H₄³⁺ as a chain of two pairs, lowest π state: a lower bound from the local energy of a combination of Slater functions

An electron moves around these fixed nuclei, with positions (x, y, z) in bohr:
  1: charge 1 at (0, 0, −3.5)
  2: charge 1 at (0, 0, −1.5)
  3: charge 1 at (0, 0, 1.5)
  4: charge 1 at (0, 0, 3.5)
E is the lowest level that is odd in x. In atomic units, without the constant repulsion between the nuclei, H = −∇²/2 + V, where V is the sum over the nuclei of −(charge)/(distance from the nucleus). The lowest such state is χ = x times a positive function, as it has no nodes beyond those that its symmetry forces. Since ∇²χ = 0, ∇²(χf) = χΔf, where Δf = ∇²f + 2∇χ·∇f/χ.
A variational calculation with many Gaussians gives E ≈ −0.8929 (computed). The task is to prove a lower bound without a basis set.

Terms that are alike share a coefficient, and are written as sums:
  Σ is over all the nuclei
  Σ_A is over nuclei 1 and 4
  Σ_B is over nuclei 2 and 3
  Σ_K is over the pairs (1, 2) and (4, 3), 2.0 apart
  Σ_L is over the pair (2, 3), 3.0 apart
Inside a sum, a is the electron's distance from the first nucleus and b from the second. So |∇a| = 1 and Δa = 4/a, and c = ∇a·∇b is the cosine of the angle between the directions to the two nuclei. Also r² = x² + y² + z².

For a positive function P, which may have cusps but no kink across a surface, the local energy of φ = χP is
  W = Hφ/φ = V − ΔP/(2P).
For any state ψ of this symmetry, integration by parts gives ⟨ψ|H − W|ψ⟩ = ∫|∇ψ − ψ∇φ/φ|²/2 ≥ 0, so E ≥ inf W (Barta's inequality). If P is a linear combination of fixed functions, W ≥ a given bound is one linear constraint on the coefficients for each point, so the best bound comes from linear programs, and needs no integrals. Only a few constraints are active. Adding a multiple of f to P changes W at the rate ((V − W)f − Δf/2)/P. The sum of these rates, weighted by the active constraints' Lagrange multipliers, is the rate at which the best bound starts to change, so it gives the coefficient's sign. The exception is an f that outgrows P far away, as a negative coefficient would then make P negative. Limits are for ε → 0⁺. Where W diverges, the constraint is that its leading coefficient is not negative, and the rates are those of that coefficient. The rates use the printed coefficients. Multipliers and optimized values are only computed. The multipliers add up to 1, apart from those where W diverges, and negligible ones are left out. “Proved” means that P > 0 and W ≥ the bound were verified for all configurations by interval arithmetic on boxes, with 1/r as a coordinate far away, and with each pole bounded through its coefficient. Proved bounds are rounded down, and the gaps and their percentages come from the bounds and E as printed.

Far away, W tends to −k²/2 if P falls off as exp(−kr), so the bound can only approach E if k ≤ √(−2E) ≈ 1.34. Start with equal orbitals on all the nuclei, P = Σ(exp(−1.1a)). At a nucleus, W has a pole with coefficient 2.2/P minus the charge. For one nucleus of each kind:
  nucleus 1: P ≈ 1.115, coefficient 0.973
  nucleus 2: P ≈ 1.152, coefficient 0.910
No pole is negative, and E ≥ −1.13 is proved, which leaves a gap of 0.24 to the computed E. W is lowest at (0, 0, 0), 1.5 from nuclei 2 and 3, which is constraint (1).

Each new term comes from a scan of simple ones, with exponents and constants sized from the variational calculation. Every candidate in turn is added, with all the coefficients roughly optimized, and is set aside if that fails or makes them very large. One of the rest is picked by how close its bound comes to the computed E, with a penalty for a long formula. The other candidates shown are sampled afterwards, favouring those that gain, but leaving out any that beat it or nearly tie. Pairs of the candidates shown are tried too, though some may be skipped. A pair is kept only if it looks clearly better than those tried that include the term picked and have no tiny coefficient. The search also tries dropping a term that it added earlier. These tries are reported only when they are adopted.

Round 1. About 70 candidates are tried for a term βf, including these:
  f = exp(−1.1√(5 + r²)), Δf = (1.21r²/(5 + r²) + 1.1r²/((5 + r²)√(5 + r²)) − 5.5/√(5 + r²)) exp(−1.1√(5 + r²)).
  f = Σ_K((a + b)² exp(−0.55a − 0.55b)), Δf = Σ_K((8(a + b)/a − 2.2(a + b)²/a + 8(a + b)/b − 2.2(a + b)²/b + 4(1 + c) − 4.4(1 + c)(a + b) + 0.605(1 + c)(a + b)²) exp(−0.55a − 0.55b)). It outgrows P far away, so β ≥ 0.
  f = Σ_L(ab exp(−a − b)), Δf = Σ_L((4a/b + 4b/a − 6a − 6b + 2c + 2ab − 2ac − 2bc + 2abc) exp(−a − b)).
  f = Σ_L(ab exp(−1.5a − 1.5b)), Δf = Σ_L((4a/b + 4b/a − 9a − 9b + 2c + 4.5ab − 3ac − 3bc + 4.5abc) exp(−1.5a − 1.5b)).
  f = Σ_K(b² exp(−1.1a)), Δf = Σ_K((10 − 4.4b²/a + 1.21b² − 4.4bc) exp(−1.1a)). It outgrows P far away, so β ≥ 0.
  f = Σ_K((a² − b²) exp(−2a)), Δf = Σ_K((−16a + 8b²/a + 4a² − 4b² + 8bc) exp(−2a)).
With all the coefficients optimized again:
  f | rate at (1) | best β | bound
  exp(−1.1√(5 + r²)) | 0.090 | 2.6 | −0.973
  Σ_K((a + b)² exp(−0.55a − 0.55b)) | −2.8 | no gain (meaning under about 1% of what is left to gain)
  Σ_L(ab exp(−a − b)) | 0.15 | 1.5 | −0.990
  Σ_L(ab exp(−1.5a − 1.5b)) | 0.11 | 2.7 | −1.066
  Σ_K(b² exp(−1.1a)) | −0.34 | no gain
  Σ_K((a² − b²) exp(−2a)) | −0.036 | −0.16 | −1.121
Keep exp(−1.1√(5 + r²)), so that P = Σ(exp(−1.1a)) + β exp(−1.1√(5 + r²)).
With β = 2.6, E ≥ −0.974 is proved, which leaves a gap of 0.081.
At the optimum, the active constraints are:
  (1) (1.1, 0, 2.3), 1.4 from nucleus 3: multiplier 0.66
  (2) (0, 0, 0), 1.5 from nuclei 2 and 3: multiplier 0.34

Round 2. About 70 candidates are tried for a term γf, including these:
  f = exp(−1.1√(20 + r²)), Δf = (1.21r²/(20 + r²) + 1.1r²/((20 + r²)√(20 + r²)) − 5.5/√(20 + r²)) exp(−1.1√(20 + r²)).
  f = Σ_K((a − b) exp(−1.1a)), Δf = Σ_K((4/a − 4.4(a − b)/a − 4/b + 2.2(c − 1) + 1.21(a − b)) exp(−1.1a)).
  f = Σ_K(exp(−0.22a − 0.88b)), Δf = Σ_K((−0.88/a − 3.52/b + 0.0484(17 + 8c)) exp(−0.22a − 0.88b)).
  f = Σ_B(a² exp(−3a)), Δf = Σ_B((10 − 24a + 9a²) exp(−3a)).
  f = Σ_A(a exp(−3a)), Δf = Σ_A((4/a − 18 + 9a) exp(−3a)).
With all the coefficients optimized again:
  f | rates at (1), (2) | weighted sum | best γ | bound
  exp(−1.1√(20 + r²)) | −0.0033, −0.0036 | −0.0034 | −5.5 | −0.958
  Σ_K((a − b) exp(−1.1a)) | 0.42, −0.069 | 0.25 | 0.24 | −0.939
  Σ_K(exp(−0.22a − 0.88b)) | 0.13, −0.091 | 0.055 | 1.8 | −0.946
  Σ_B(a² exp(−3a)) | 0.054, 0.027 | 0.045 | 0.49 | −0.965
  Σ_A(a exp(−3a)) | −0.014, −0.00090 | −0.0095 | −0.15 | −0.972
Some of their pairs, including the one that looked best, as γf + δg:
  f | g | best γ, δ | bound
  Σ_B(a² exp(−3a)) | Σ_A(a exp(−3a)) | 0.50, −0.50 | −0.960
  Σ_K((a − b) exp(−1.1a)) | Σ_K(exp(−0.22a − 0.88b)) | 0.22, 0.64 | −0.934
  exp(−1.1√(20 + r²)) | Σ_K(exp(−0.22a − 0.88b)) | −23, 3.3 | −0.922
  exp(−1.1√(20 + r²)) | Σ_B(a² exp(−3a)) | −6.2, −0.12 | −0.957
Keep exp(−1.1√(20 + r²)) and Σ_K(exp(−0.22a − 0.88b)), so that P = Σ(exp(−1.1a)) + β exp(−1.1√(5 + r²)) + γ exp(−1.1√(20 + r²)) + δ Σ_K(exp(−0.22a − 0.88b)).
With δ = 3.3, γ = −23 and β = 12.6, E ≥ −0.922 is proved, which leaves a gap of 0.029.

Round 3. So far k = 1.1. Try other values in P = Σ(exp(−ka)) + β exp(−k√(5 + r²)) + γ exp(−k√(20 + r²)) + δ Σ_K(exp(−0.2ka − 0.8kb)), optimizing the coefficients for each:
  k = 0.96: −1.0189
  k = 1: −0.9833
  k = 1.1: −0.9217
  k = 1.2: −0.9352
  k = 1.3: −0.9652
So k stays at 1.1.

Round 4. About 70 candidates are tried for a term ηf, including these:
  f = Σ_L((a − b)² exp(−0.55a − 0.55b)), Δf = Σ_L((8(a − b)/a − 2.2(a − b)²/a − 8(a − b)/b − 2.2(a − b)²/b + 4(1 − c) + 0.605(1 + c)(a − b)²) exp(−0.55a − 0.55b)).
  f = Σ_K((a + b) exp(−0.55a − 0.55b)), Δf = Σ_K((4/a − 2.2(a + b)/a + 4/b − 2.2(a + b)/b − 2.2(1 + c) + 0.605(1 + c)(a + b)) exp(−0.55a − 0.55b)). It outgrows P far away, so η ≥ 0.
  f = Σ_L(exp(−1.1b)/(2 + a) + exp(−1.1a)/(2 + b)), Δf = Σ_L((−4.4/(a(2 + b)) + 1.21/(2 + b) − 4/(b(2 + b)²) + 2.2c/(2 + b)² + 2/(2 + b)³) exp(−1.1a) + (−4.4/(b(2 + a)) + 1.21/(2 + a) − 4/(a(2 + a)²) + 2.2c/(2 + a)² + 2/(2 + a)³) exp(−1.1b)).
  f = Σ_L(exp(−1.5a − 1.5b)), Δf = Σ_L((−6/a − 6/b + 4.5 + 4.5c) exp(−1.5a − 1.5b)).
  f = Σ_L((a − b) exp(−1.1a) + (b − a) exp(−1.1b)), Δf = Σ_L((4/a − 4.4(a − b)/a − 4/b + 2.2(c − 1) + 1.21(a − b)) exp(−1.1a) + (−4/a + 4/b − 4.4(b − a)/b + 2.2(c − 1) + 1.21(b − a)) exp(−1.1b)).
  f = Σ_L(b exp(−1.1a) + a exp(−1.1b)), Δf = Σ_L((4/b − 4.4b/a + 1.21b − 2.2c) exp(−1.1a) + (4/a − 4.4a/b + 1.21a − 2.2c) exp(−1.1b)). It outgrows P far away, so η ≥ 0.
  f = Σ_K(a exp(−1.1b)), Δf = Σ_K((4/a − 4.4a/b + 1.21a − 2.2c) exp(−1.1b)). It outgrows P far away, so η ≥ 0.
With all the coefficients optimized again:
  f | best η | bound
  Σ_L((a − b)² exp(−0.55a − 0.55b)) | −0.17 | −0.9194
  Σ_K((a + b) exp(−0.55a − 0.55b)) | 0.021 | −0.9208
  Σ_L(exp(−1.1b)/(2 + a) + exp(−1.1a)/(2 + b)) | 0.20 | −0.9211
  Σ_L(exp(−1.5a − 1.5b)) | 1.4 | −0.9201
  Σ_L((a − b) exp(−1.1a) + (b − a) exp(−1.1b)) | 0.78 | −0.9125
  Σ_L(b exp(−1.1a) + a exp(−1.1b)) | 0.0029 | −0.9210
  Σ_K(a exp(−1.1b)) | 0.0022 | −0.9210
Keep Σ_L((a − b) exp(−1.1a) + (b − a) exp(−1.1b)), so that P = Σ(exp(−1.1a)) + β exp(−1.1√(5 + r²)) + γ exp(−1.1√(20 + r²)) + δ Σ_K(exp(−0.22a − 0.88b)) + η Σ_L((a − b) exp(−1.1a) + (b − a) exp(−1.1b)).
With η = 0.8, δ = 8.6, γ = −20 and β = 12.6, E ≥ −0.9131 is proved, which leaves a gap of 0.020.
At the optimum, the active constraints are:
  (1) (2.3, 0, 1.3), 2.3 from nucleus 3: multiplier 0.82
  (2) (1.4, 0, 3.1), 1.5 from nucleus 4: multiplier 0.18
  (3) (ε, 0, 1.5), on nucleus 3: the coefficient of 1/ε in W, multiplier 0.01

Round 5. About 60 candidates are tried for a term ζf, including these:
  f = Σ_K(exp(−0.55a − 0.55b)), Δf = Σ_K((−2.2/a − 2.2/b + 0.605(1 + c)) exp(−0.55a − 0.55b)).
  f = Σ_B(a exp(−2a)), Δf = Σ_B((4/a − 12 + 4a) exp(−2a)).
  f = r² exp(−1.1√(5 + r²)), Δf = (10 + 1.21r⁴/(5 + r²) + 1.1r⁴/((5 + r²)√(5 + r²)) − 9.9r²/√(5 + r²)) exp(−1.1√(5 + r²)). It outgrows P far away, so ζ ≥ 0.
  f = Σ_B(a² exp(−3a)).
  f = r² exp(−1.1√(20 + r²)), Δf = (10 + 1.21r⁴/(20 + r²) + 1.1r⁴/((20 + r²)√(20 + r²)) − 9.9r²/√(20 + r²)) exp(−1.1√(20 + r²)). It outgrows P far away, so ζ ≥ 0.
  f = Σ_L(exp(−1.1a − 0.55b) + exp(−0.55a − 1.1b)), Δf = Σ_L((−4.4/a − 2.2/b + 0.3025(5 + 4c)) exp(−1.1a − 0.55b) + (−2.2/a − 4.4/b + 0.3025(5 + 4c)) exp(−0.55a − 1.1b)).
  f = Σ_B(a³ exp(−1.1a)), Δf = Σ_B((18a − 11a² + 1.21a³) exp(−1.1a)). It outgrows P far away, so ζ ≥ 0.
With all the coefficients optimized again:
  f | rates at (1), (2), (3) | weighted sum | best ζ | bound
  Σ_K(exp(−0.55a − 0.55b)) | −0.0037, 0.027, 0.0041 | 0.0019 | 1.1 | −0.9117
  Σ_B(a exp(−2a)) | −0.0040, −0.0060, −0.39 | −0.0083 | −1.3 | −0.9070
  r² exp(−1.1√(5 + r²)) | −0.0048, −0.037, −0.023 | −0.011 | no gain
  Σ_B(a² exp(−3a)) | −0.0035, −0.0036, −0.00022 | −0.0035 | −1.8 | −0.9067
  r² exp(−1.1√(20 + r²)) | −0.0060, −0.0082, −0.0025 | −0.0064 | no gain
  Σ_L(exp(−1.1a − 0.55b) + exp(−0.55a − 1.1b)) | −0.0033, −0.0049, 0.046 | −0.0031 | −1.1 | −0.9091
  Σ_B(a³ exp(−1.1a)) | −0.28, −0.68, −0.19 | −0.35 | no gain
Keep Σ_B(a² exp(−3a)), so that P = Σ(exp(−1.1a)) + β exp(−1.1√(5 + r²)) + γ exp(−1.1√(20 + r²)) + δ Σ_K(exp(−0.22a − 0.88b)) + η Σ_L((a − b) exp(−1.1a) + (b − a) exp(−1.1b)) + ζ Σ_B(a² exp(−3a)).
With ζ = −1.8, η = 0.8, δ = 8.8, γ = −24 and β = 13.6, E ≥ −0.9069 is proved, which leaves a gap of 0.014.

In all, P = Σ(exp(−1.1a)) + 13.6 exp(−1.1√(5 + r²)) − 24 exp(−1.1√(20 + r²)) + 8.8 Σ_K(exp(−0.22a − 0.88b)) + 0.8 Σ_L((a − b) exp(−1.1a) + (b − a) exp(−1.1b)) − 1.8 Σ_B(a² exp(−3a))
gives E ≥ −0.9069. The gap is 1.6% of the binding energy, −E.